Envelope bounds from Coulomb and oscillator tangents

A particle in three dimensions has H = −∇² + V with V = 2r^(3/2) (ħ²/2m = 1). E(n, ℓ) is the level with n radial nodes and angular momentum ℓ. Enclose E(0, 1), E(0, 8) and E(2, 1).

Bounds are rounded outwards (lower ones down, upper ones up). Percentage gaps come from the rounded numbers as printed.

Here V′ = 3√r, and
  (r²V′)′ = 15r^(3/2)/2 ≥ 0
  (V′/r)′ = −3/(2r^(3/2)) ≤ 0
So V is convex in −1/r and concave in r². It lies above each tangent A − Z/r, with levels A − Z²/(2n + 2ℓ + 2)², and below each tangent B + ω²r², with levels B + ω(4n + 2ℓ + 3).

E(0, 1). The best Coulomb contact solves r³V′ = 8, near r = 1.32. At r = 49/36, Z = r²V′ = 16807/2592 and A = V + rV′ = 1715/216, so E ≥ 1715/216 − (16807/10368)² > 5.31. For the oscillator r³V′ = 25/2 near 1.50. At r = 25/16, ω² = V′/(2r) = 6/5 and B = V − rV′/2 = 125/128, so E ≤ 125/128 + 5√(6/5) = 125/128 + √30 < 6.46.

E(0, 8). The best Coulomb contact solves r³V′ = 162, near r = 3.13. At r = 49/16, Z = r²V′ = 50421/1024 and A = V + rV′ = 1715/64, so E ≥ 1715/64 − (16807/6144)² > 19.31. For the oscillator r³V′ = 361/2 near 3.22. At r = 81/25, ω² = V′/(2r) = 5/6 and B = V − rV′/2 = 729/250, so E ≤ 729/250 + 19√(5/6) < 20.27.

E(2, 1). The best Coulomb contact solves r³V′ = 32, near r = 1.97. At r = 49/25, Z = r²V′ = 50421/3125 and A = V + rV′ = 343/25, so E ≥ 343/25 − (50421/25000)² > 9.65. For the oscillator r³V′ = 169/2 near 2.60. At r = 25/9, ω² = V′/(2r) = 9/10 and B = V − rV′/2 = 125/54, so E ≤ 125/54 + 13√(9/10) < 14.65.

The bounds, and their gap as a share of the state's kinetic energy, are
level | lower | upper | numerical (uncertified) | kinetic energy (uncertified) | gap
E(0, 1) | 5.31 | 6.46 | 6.317 | 2.71 | 42%
E(0, 8) | 19.31 | 20.27 | 20.144 | 8.63 | 11%
E(2, 1) | 9.65 | 14.65 | 14.148 | 6.06 | 83%